A ground-state mean from energy bounds: a compass model in a field on two triangles that share a side

Each site has a spin ½ with Pauli matrices X, Y, Z, and a string is a product of these. Enclose ⟨O⟩ in any ground state, for
  (a) H = 3Z₁Z₂ − 2X₁X₃ − 2Y₂Y₃ − 2X₂X₄ + 3Z₃Z₄ − 2Y₁ − Y₂ − Y₃ − 2Y₄
    O = Y₂Y₃
  (b) H = −Y₁Y₂ − 2X₁X₃ − Z₂Z₃ − X₂X₄ − 2Y₃Y₄ − X₁ − 2X₂ − X₃ − X₄
    O = Z₂Z₃

Bounds are rounded outwards (lower ones down, upper ones up). Percentages come from the rounded numbers as printed.

(a) For an upper bound, start from the state with Y₁ = Y₂ = Y₃ = Y₄ = 1. With c = cos θ and s = sin θ, U = exp(iθG/2) has U†PU = cP + i·sPG if P anticommutes with G. Apply U in turn for
  G = X₃Z₄, c₁ = 15/17, s₁ = 8/17
  G = X₁Z₂, c₂ = 15/17, s₂ = 8/17
  G = X₁Z₃, c₃ = 24/25, s₃ = 7/25
  G = X₂Z₄, c₄ = 12/13, s₄ = 5/13
Only products of the fixed strings have nonzero means in the starting state, so ⟨Z₁Z₂⟩ = −s₂c₃c₄ − s₁s₃s₄ = −152/325, ⟨X₁X₃⟩ = c₁s₃ = 21/85, ⟨Y₂Y₃⟩ = c₁c₂c₃c₄ = 2592/3757, ⟨X₂X₄⟩ = c₁s₄ = 75/221, ⟨Z₃Z₄⟩ = −s₁ = −8/17, ⟨Y₁⟩ = c₂c₃ = 72/85, ⟨Y₂⟩ = c₂c₄ = 180/221, ⟨Y₃⟩ = c₁c₃ = 72/85, ⟨Y₄⟩ = c₁c₄ = 180/221. This gives ⟨H⟩ = 3·(−152/325) − 2·(21/85) − 2·(2592/3757) − 2·(75/221) + 3·(−8/17) − 2·(72/85) − 180/221 − 72/85 − 2·(180/221) ≤ −10.3521.

If K = H + λO has ⟨K⟩ ≥ L in every state, then in a ground state λ⟨O⟩ is at least L minus the trial energy.

For λ = 2, K = 3Z₁Z₂ − 2X₁X₃ − 2X₂X₄ + 3Z₃Z₄ − 2Y₁ − Y₂ − Y₃ − 2Y₄. On any set of mutually anticommuting strings P, Σ⟨P⟩² ≤ 1, because the operator Σ⟨P⟩P has the mean Σ⟨P⟩² and squares to that same number. These inequalities can be added with weights. The weighted sets
  2 × {Z₁Z₂, X₁X₃, Y₁}
  1 × {Z₁Z₂, X₂X₄, Y₂}
  1 × {X₁X₃, Z₃Z₄, Y₃}
  2 × {X₂X₄, Z₃Z₄, Y₄}
add up to 3⟨Z₁Z₂⟩² + 3⟨X₁X₃⟩² + 3⟨X₂X₄⟩² + 3⟨Z₃Z₄⟩² + 2⟨Y₁⟩² + ⟨Y₂⟩² + ⟨Y₃⟩² + 2⟨Y₄⟩² ≤ 6. By Cauchy–Schwarz, with each squared coupling divided by its coefficient in that sum,
  ⟨K⟩² ≤ 6·(9/3 + 4/3 + 4/3 + 9/3 + 4/2 + 1 + 1 + 4/2) = 88,
so ⟨O⟩ ≥ (−√88 + 10.3521)/2 ≥ 0.485.

For λ = −4, K = 3Z₁Z₂ − 2X₁X₃ − 6Y₂Y₃ − 2X₂X₄ + 3Z₃Z₄ − 2Y₁ − Y₂ − Y₃ − 2Y₄. The weighted sets
  2 × {Z₁Z₂, X₁X₃, Y₁}
  3 × {Z₁Z₂, Y₂Y₃, X₂X₄}
  1 × {Z₁Z₂, X₂X₄, Y₂}
  3 × {X₁X₃, Y₂Y₃, Z₃Z₄}
  1 × {X₁X₃, Z₃Z₄, Y₃}
  2 × {X₂X₄, Z₃Z₄, Y₄}
add up to 6⟨Z₁Z₂⟩² + 6⟨X₁X₃⟩² + 6⟨Y₂Y₃⟩² + 6⟨X₂X₄⟩² + 6⟨Z₃Z₄⟩² + 2⟨Y₁⟩² + ⟨Y₂⟩² + ⟨Y₃⟩² + 2⟨Y₄⟩² ≤ 12. By Cauchy–Schwarz,
  ⟨K⟩² ≤ 12·(9/6 + 4/6 + 36/6 + 4/6 + 9/6 + 4/2 + 1 + 1 + 4/2) = 196,
so ⟨O⟩ ≤ (√196 − 10.3521)/4 ≤ 0.912.

Hence 0.485 ≤ ⟨O⟩ ≤ 0.912, which is 21% of [−1, 1]. Numerically (uncertified) ⟨O⟩ ≈ 0.635.

(b) For an upper bound, take these blocks side by side (unnormalized, with Z = 1 on ↑):
  5|↑↑⟩ + 6|↑↓⟩ + 6|↓↑⟩ + 5|↓↓⟩ on sites 1 and 2, with ⟨X₁⟩ = ⟨X₂⟩ = 60/61, ⟨Z₂⟩ = 0, ⟨Y₁Y₂⟩ = 11/61
  2|↑↑⟩ + 3|↑↓⟩ + 3|↓↑⟩ + 2|↓↓⟩ on sites 3 and 4, with ⟨X₃⟩ = ⟨X₄⟩ = 12/13, ⟨Z₃⟩ = 0, ⟨Y₃Y₄⟩ = 5/13
A term's mean is the product of its parts' means in the blocks. This gives ⟨H⟩ = −11/61 − 2·(60/61)·(12/13) − (60/61)·(12/13) − 2·(5/13) − 60/61 − 2·(60/61) − 12/13 − 12/13 = −6717/793 ≤ −8.4703.

For λ = 3/2, K = −Y₁Y₂ − 2X₁X₃ + (1/2)Z₂Z₃ − X₂X₄ − 2Y₃Y₄ − X₁ − 2X₂ − X₃ − X₄. The weighted sets
  1 × {Y₁Y₂, X₁}
  2 × {Y₁Y₂, Z₂Z₃, X₂}
  2 × {X₁X₃, Z₂Z₃, Y₃Y₄}
  1 × {Z₂Z₃, X₂X₄, Y₃Y₄}
  1 × {Z₂Z₃, Y₃Y₄, X₃}
  1 × {Y₃Y₄, X₄}
add up to 3⟨Y₁Y₂⟩² + 2⟨X₁X₃⟩² + 6⟨Z₂Z₃⟩² + ⟨X₂X₄⟩² + 5⟨Y₃Y₄⟩² + ⟨X₁⟩² + 2⟨X₂⟩² + ⟨X₃⟩² + ⟨X₄⟩² ≤ 8. By Cauchy–Schwarz,
  ⟨K⟩² ≤ 8·(1/3 + 4/2 + (1/4)/6 + 1 + 4/5 + 1 + 4/2 + 1 + 1) = 367/5,
so ⟨O⟩ ≥ (−√(367/5) + 8.4703)/(3/2) ≥ −0.065.

For λ = −3/2, K = −Y₁Y₂ − 2X₁X₃ − (5/2)Z₂Z₃ − X₂X₄ − 2Y₃Y₄ − X₁ − 2X₂ − X₃ − X₄. The weighted sets
  1 × {Y₁Y₂, X₁}
  2 × {Y₁Y₂, Z₂Z₃, X₂}
  2 × {X₁X₃, Z₂Z₃, Y₃Y₄}
  1 × {Z₂Z₃, X₂X₄, Y₃Y₄}
  1 × {Z₂Z₃, Y₃Y₄, X₃}
  1 × {Y₃Y₄, X₄}
add up to 3⟨Y₁Y₂⟩² + 2⟨X₁X₃⟩² + 6⟨Z₂Z₃⟩² + ⟨X₂X₄⟩² + 5⟨Y₃Y₄⟩² + ⟨X₁⟩² + 2⟨X₂⟩² + ⟨X₃⟩² + ⟨X₄⟩² ≤ 8. By Cauchy–Schwarz,
  ⟨K⟩² ≤ 8·(1/3 + 4/2 + (25/4)/6 + 1 + 4/5 + 1 + 4/2 + 1 + 1) = 407/5,
so ⟨O⟩ ≤ (√(407/5) − 8.4703)/(3/2) ≤ 0.368.

Hence −0.065 ≤ ⟨O⟩ ≤ 0.368, which is 22% of [−1, 1]. Numerically ⟨O⟩ ≈ 0.152.